Weighted clusters for the spin-1/2 Heisenberg model on a modulated body-centred cubic lattice, J = (−1, 0.8)

Spins 1/2 sit on an infinite body-centred cubic lattice with a periodic pattern of couplings. Its 3D cell has four sites (A1, A2, B1, B2), and B1(0,−1,−1) is B1 shifted by (0,−1,−1) cells. Each cell's 16 bonds form two symmetry classes:
class 1, J₁ = −1: A1–B1, A1–B1(0,−1,−1), A1–B2, A1–B2(−1,−1,0), A2–B1, A2–B1(0,−1,−1), A2–B2, A2–B2(−1,−1,0) (making sheets)
class 2, J₂ = 0.8: A1–B1(1,0,0), A1–B1(0,−1,0), A1–B2(0,−1,0), A1–B2(0,0,1), A2–B1(0,0,−1), A2–B1(−1,−1,−1), A2–B2(−1,0,0), A2–B2(−1,−1,−1) (making sheets)
H = Σ J Sᵢ·Sⱼ counts each bond once, with ħ = 1. Bound the ground-state energy per site, e.

Bounds are rounded outwards (lower ones down, upper ones up). Unless stated otherwise, gaps and percentages come from the printed numbers.

Let c₁, c₂ be the means of ⟨S·S⟩ over each class. Then e = −2c₁ + 1.6 c₂. Adding angular momenta shows −c₁ ≥ −1/4 on a bond and 4c₂ ≥ −3/2 on a four-arm star (A1, B1(1,0,0), B1(0,−1,0), B2(0,−1,0), B2(0,0,1)). Multiplying by 2 and 0.4 and summing gives e ≥ −1.1000.

Any state bounds e from above. These repeat a unit along the given cell vectors, perhaps with commuting or disjoint gates on top, so that interval arithmetic can evaluate them on the infinite lattice.
optimized unit | repeated by | e ≤
eight unentangled spins | (1,1,0) (1,0,1) (0,1,1) | −0.9 + 10⁻⁶
eight spins with 32 commuting gates exp(−iθSᶻSᶻ), one a bond, in local axes | (1,1,0) (1,0,1) (0,1,1) | −0.9487
one 16-site cluster | (1,1,2) (1,1,0) (1,−1,0) | −0.9323
one 16-site cluster joined by four 4-site gates | (1,1,2) (1,1,0) (1,−1,0) | −0.9515

For Anderson's cluster bound, spread one cell's total couplings, −8 for c₁ and 6.4 for c₂, over the matching terms in a cluster, to make an operator W. Averaged over its symmetry copies, ⟨W⟩ = 4e in the ground state, so e ≥ λ/4 for its lowest eigenvalue λ. The weights can be tuned, and other terms added with weights that cancel over equivalent places, since neither changes that average. These are six of 50 clusters tried with tuned weights, each the best trade-off of bound and simplicity in its size range, except V, picked as a weaker contrast:
I, a square with one of its 22 neighbours: A1, B1, A1(0,1,0), B2, A2(1,1,1)
II, a class-1 square with two of its 20 neighbours and two further sites: A1, B1, A2, B2, A1(0,1,0), A2(1,1,1), B1(1,1,0), B2(0,1,1)
III, A1 with its eight neighbours and two further sites: A1, B1, B2, B1(0,−1,−1), B2(−1,−1,0), A2, B1(1,0,0), B1(0,−1,0), B2(0,−1,0), B2(0,0,1), A2(1,0,1)
IV, B1 with its eight neighbours and four further sites: B1, A1(−1,0,0), A1(0,1,0), A2(0,0,1), A2(1,1,1), A1, A2, A1(0,1,1), A2(0,1,1), B2, B2(−1,−1,0), B2(−1,0,1), B2(0,1,1)
V, A1 with its eight neighbours and four further sites: A1, B1, B2, B1(0,−1,−1), B2(−1,−1,0), B1(1,0,0), B1(0,−1,0), B2(0,−1,0), B2(0,0,1), A2(1,0,0), A2(0,−1,0), A2(0,0,1), A2(1,1,1)
VI, a square with twelve of its 22 neighbours: A1, B1, A1(0,1,1), B2(0,0,1), A2(0,0,1), A2(1,1,1), A1(−1,0,0), A1(0,1,0), A2, A2(0,1,1), B2, B2(−1,−1,0), B2(−1,0,1), B2(0,1,1), A2(1,0,1), A2(1,1,2)

The table has certified lower bounds on e, with the number of free weights in brackets. The gap is from a row's best bound to the best trial state's energy, relative to that energy's magnitude, 0.9515.
cluster | sites | bonds by class | equal weights | tuned weights | added pair terms | added four-site terms | gap | seconds
I | 5 | 2+4 | −1.1882 | −1.1882 (1) | none free | none free | 25% | <0.1
II | 8 | 4+8 | −1.0631 | −1.0558 (1) | −1.0558 (3) | −1.0557 (12) | 11% | 0.3
III | 11 | 8+8 | −1.0669 | −1.0510 (2) | −1.0510 (3) | −1.0510 (7) | 10% | 0.2
IV | 13 | 12+12 | −1.0555 | −1.0297 (2) | −1.0220 (3) | −1.0220 (11) | 7.4% | 1
V | 13 | 12+12 | −1.0719 | −1.0424 (2) | −1.0401 (3) | −1.0400 (11) | 9.3% | 1
VI | 16 | 14+16 | −1.0384 | −1.0147 (9) | −1.0098 (22) | not run | 6.1% | 26
On VI, tuned weights close 27% of the gap from −1.0384 and added pair terms 5.6%.

Number the sites of VI from 1 to 16. Each row's terms share its weight evenly.
for | terms | equal weight | mean in a ground state of that W | tuned weight
c₁ | 1–2, 2–3 | −8/7 | 0.240 | −1
c₁ | 1–11, 1–12, 3–13, 3–14 | −16/7 | 0.233 | 0.5
c₁ | 2–9, 2–10 | −8/7 | 0.242 | −2.3
c₁ | 4–5, 4–6 | −8/7 | 0.215 | −5.7
c₁ | 9–11, 9–12, 10–13, 10–14 | −16/7 | 0.235 | 0.5
c₂ | 1–4, 3–4 | 0.8 | −0.331 | 0.9
c₂ | 2–5, 2–6 | 0.8 | −0.316 | 1.7
c₂ | 2–7, 2–8 | 0.8 | −0.316 | 1
c₂ | 4–15, 4–16 | 0.8 | −0.371 | 1
c₂ | 5–12, 5–13, 6–11, 6–14 | 1.6 | −0.372 | 1.4
c₂ | 7–12, 7–13, 8–11, 8–14 | 1.6 | −0.391 | 0.4
Equal weights let c₂ be −0.391 on 7–12 but −0.316 on the equivalent 2–7. Tuning gives these two terms the weights 0.10 and 0.50, and both means become −0.335 in a mixture of the tuned W's lowest states. For total Sᶻ = 1, 2, 3, 4, 5, W's lowest levels are −4.0596, −4.0596, −4.0596, −3.7693, −3.3658, and no other sector goes below the least of them. With these rounded weights, interval Cholesky factorization proves W ≥ −4.0596, so e ≥ −1.0149. The table's −1.0147 comes from a separate certificate, with the weights tuned to seven decimals.

That optimum still tells apart operators that the lattice makes equivalent. Added terms equalize the sets (a), (b) and (c) in turn, each the best of up to four tried, using seven of the 13 further free weights.
set | added terms | mean just before its turn | weight
(a) | S·S on 1–3 | 0.250 | 0.42
(a) | S·S on 5–6 | 0.234 | −1.11
(a) | S·S on 7–8 | 0.229 | −0.06
(a) | S·S on 9–10 | 0.250 | 0.66
(a) | S·S on 15–16 | 0.250 | 0.09
(b) | S·S on 1–5, 1–6, 3–5, 3–6 | −0.287 | 0.35
(b) | S·S on 7–9, 7–10, 8–9, 8–10 | −0.305 | −0.35
(c) | S·S on 2–15, 2–16 | 0.234 | −0.92
(c) | S·S on 4–7, 4–8 | 0.234 | 0.2
(c) | S·S on 11–15, 12–15, 13–16, 14–16 | 0.240 | 0.72
The eleven earlier weights are now −0.71, 0.01, −3.7, −3.75, 0.15, 0.66, 1.92, 1.25, 0.72, 1.62, 0.23. With this rounding, W ≥ −4.0410, so e ≥ −1.0103, a gain of 0.0046. With unrounded weights, the three steps bring 71%, 23% and 6% of the gain. The table's −1.0098 comes from a separate certificate, with all 22 free weights tuned to seven decimals.

The best lower bound is the table's entry for VI with added pair terms, whose certificate isn't printed. So −1.0098 ≤ e ≤ −0.9515, which is 0.0515 to 0.1098 below the unentangled state's −0.9. Quantum Monte Carlo on 864 sites at temperature 1/40 gives an uncertified −0.9592 ± 0.0002, 87% of the way from the lower bound to the upper.
uncertified mean | optimum of cluster VI | best trial state | difference × coefficient in e
c₁ | 0.2385 | 0.2345 | 0.0080
c₂ | −0.3330 | −0.3015 | 0.0504
The last column adds up to 0.0584, which differs from cluster VI's gap of 0.0583 owing to rounding.

Retuning cluster IV, without added terms, at other values of J₂ gives these bounds, beside its uncertified means:
J₂ | e ≥ | c₁ | c₂
0.2 | −0.6272 | 0.25 | −0.33
0.4 | −0.7596 | 0.25 | −0.33
0.6 | −0.8941 | 0.24 | −0.34
1 | −1.1660 | 0.24 | −0.34
1.2 | −1.3029 | 0.24 | −0.34
1.6 | −1.5788 | 0.23 | −0.35
Used as a trial state at another J₂, the original ground state has energy e + (2c₂)(J₂ − 0.8), which can't be below that row's bound. Since e ≤ −0.9515, J₂ = 1.6 gives c₂ ≥ (−1.5788 + 0.9515)/1.6 ≥ −0.393 and J₂ = 0.2 gives c₂ ≤ (−0.6272 + 0.9515)/(−1.2) ≤ −0.270.